Bose–Bose mixture on the chain of linked squares at filling 1/2 + 1/4

Each site of the infinite chain of linked squares (rings ABAB, each joined to the next by a link between A sites) holds any number of bosons a and b, with n = n_a + n_b. An A site (1/2 of all) has 2 ring bonds and 1 link bond, and a B site has 2 ring bonds.
H = −Σ_ring K_ij − ¼ Σ_link K_ij + Σ u_i, with K_ij = a_i†a_j + b_i†b_j + h.c. and u = 4n_a(n_a − 1) + 4n_b(n_b − 1) − 4n_a n_b.
Bound e, the lowest energy per site at mean density ⟨n_a⟩ = 1/2 and ⟨n_b⟩ = 1/4.

Bounds and percentage ranges are rounded outwards (lower ends down, upper ends up). Gaps and other percentages come from the printed numbers.

Anderson's bound writes H as a sum of overlapping cluster Hamiltonians h, each at least its lowest level. A chemical potential handles the density: replacing u by v = u + 1.54n_a + 4.57n_b shifts e by 1.9125. Each h conserves N = Σ n, so small N can be diagonalized (levels at or near the minimum are rounded down, to certified floors). For the tail of large N, h is bounded by a sum of one-site floors, since ±K_ij ≤ n_i + n_j, and minimizing over the composition gives u ≥ n² − 4n. Of the coefficients of n_a and n_b, the lower is used for n.
A ring bond, from A to B, has h = −K₁₂ + (4/9)v₁ + ½v₂. On |0, ab⟩, |b, a⟩, |a, b⟩, |ab, 0⟩ it is [1.055, −1, −1, 0; −1, 2521/900, 0, −1; −1, 0, 1069/360, −1; 0, −1, −1, 211/225]. For N = 0…4 the lowest levels, with their (N_a, N_b), are 0, −0.2737 (1, 0), −0.2736 (1, 1), −0.232 (2, 1), 0.22 (2, 2), and none is below 1.341 from there to N = 9. For whole n the floor is (4/9)n² − (157/75)n ≥ 3n − 14.56 on A and 0.5n² − 2.23n ≥ 3n − 13.65 on B, so h ≥ 3N − 28.21, which is at least 1.79 from N = 10 on.
A link bond has h = −¼K₁₂ + (1/9)(v₁ + v₂). On |a, b⟩, |ab, 0⟩ (symmetrized) it is [611/900, −1/2; −1/2, 211/900]. For N = 0…6 the lowest levels, with their (N_a, N_b), are 0, −0.079 (1, 0), −0.0905 (1, 1), −0.0909 (2, 1), 0.008 (2, 2), 0.258 (3, 2), 0.615 (3, 3), and none is below 1.048 from there to N = 9. For whole n the floor is (1/9)n² − (157/300)n ≥ 0.6n − 511/180 on each end, so h ≥ 0.6N − 511/90, which is at least 0.3222 from N = 10 on.
So e ≥ −1.9125 − 0.2737 + 1/4 × (−0.0909) ≥ −2.209.

Trial states bound e from above. The best Gutzwiller product of one-site states that was found has probabilities P(0), P(1), … ≈ 0.449, 0.339, 0.193, 0.018, 0.001, <0.001, … with |⟨a⟩| = 0.61 and |⟨b⟩| = 0.45 on A, and 0.486, 0.326, 0.173, 0.014, 0.001, <0.001, … with |⟨a⟩| = 0.59 and |⟨b⟩| = 0.42 on B. From its unrounded amplitudes, on-site energy −0.628 and hopping −1.163 give e ≤ −1.791. Products of clusters of 2 sites, holding 1/2 of the ring bonds, give −1.841. Matrix-product states of bond dimension 2, 4 and 8 give −1.892, −1.930 and −1.987.

In the table, a cluster's bonds first have equal weights within a class, each with its share of its ends. Then each u, n_a, n_b and bond gets its own weight. The chemical potential is optimized for every entry. Sectors up to the listed N (lower for a row's smaller clusters) are certified one by one, on symmetric states, which hold the lowest level by Perron–Frobenius. Gaps from the reweighted bounds to −1.987 are relative to T = 1.27, the size of the hopping energy in the matrix-product state.
clusters | sites | N ≤ | states in the largest sector | e ≥ (equal) | e ≥ (reweighted) | gap | seconds
bonds | 2, 2 | 18 | 100 | −2.209 | −2.208 | 17% | 2
pairs of adjacent bonds of one class + link bonds | 3, 3, 2 | 16 | 1025 | −2.102 | −2.092 | 8.3% | 12
4-rings + link bonds | 4, 2 | 20 | 21106 | −2.071 | −2.069 | 6.5% | 54

Once averaged over the lattice's symmetries, a state has the same ⟨n⟩, ⟨u⟩ and ⟨K⟩ throughout each class, and reweighting exploits that. The optimum of the equally weighted 4-rings + link bonds has these uncertified averages:
part | averages | its best share of the class's u or K
α: 2 A sites of degree 2 | ⟨n⟩ = 0.76, ⟨u⟩ = −0.73 | 0.88
β: 2 B sites of degree 2 | ⟨n⟩ = 0.68, ⟨u⟩ = −0.61 | 1.00
4 ring bonds α–β | ⟨K⟩ = 1.22 | 1.00
γ: 2 A sites of degree 1 | ⟨n⟩ = 1.25, ⟨u⟩ = −1.39 | 0.12
1 link bond γ–γ | ⟨K⟩ = 2.19 | 1.00
After reweighting, ⟨u⟩ = −0.77 on A sites, ⟨u⟩ = −0.65 on B sites, ⟨K⟩ = 1.27 on ring bonds and ⟨K⟩ = 1.47 on link bonds. Leaving the weights of n or of u unoptimized gives −2.069 or −2.069. With all weights free, also making equivalent sites agree on every P(n) up to n = 4 gives −2.068. Thus −2.068 ≤ e ≤ −1.987, and the Gutzwiller bound is too high by 15% to 22% of T.

With the hopping scaled by s, using reweighted bonds:
s | e ≥ | Gutzwiller e ≤
1/4 | −1.200 | −1.119
1/2 | −1.497 | −1.289
3/4 | −1.841 | −1.517
5/4 | −2.586 | −2.094
3/2 | −2.971 | −2.418
2 | −3.750 | −3.103
As e is concave in s, the true hopping energy at s = 1 is at least (−3.75 + 1.987)/1 = −1.763 and at most (−1.987 + 1.2)/0.75 < −1.049.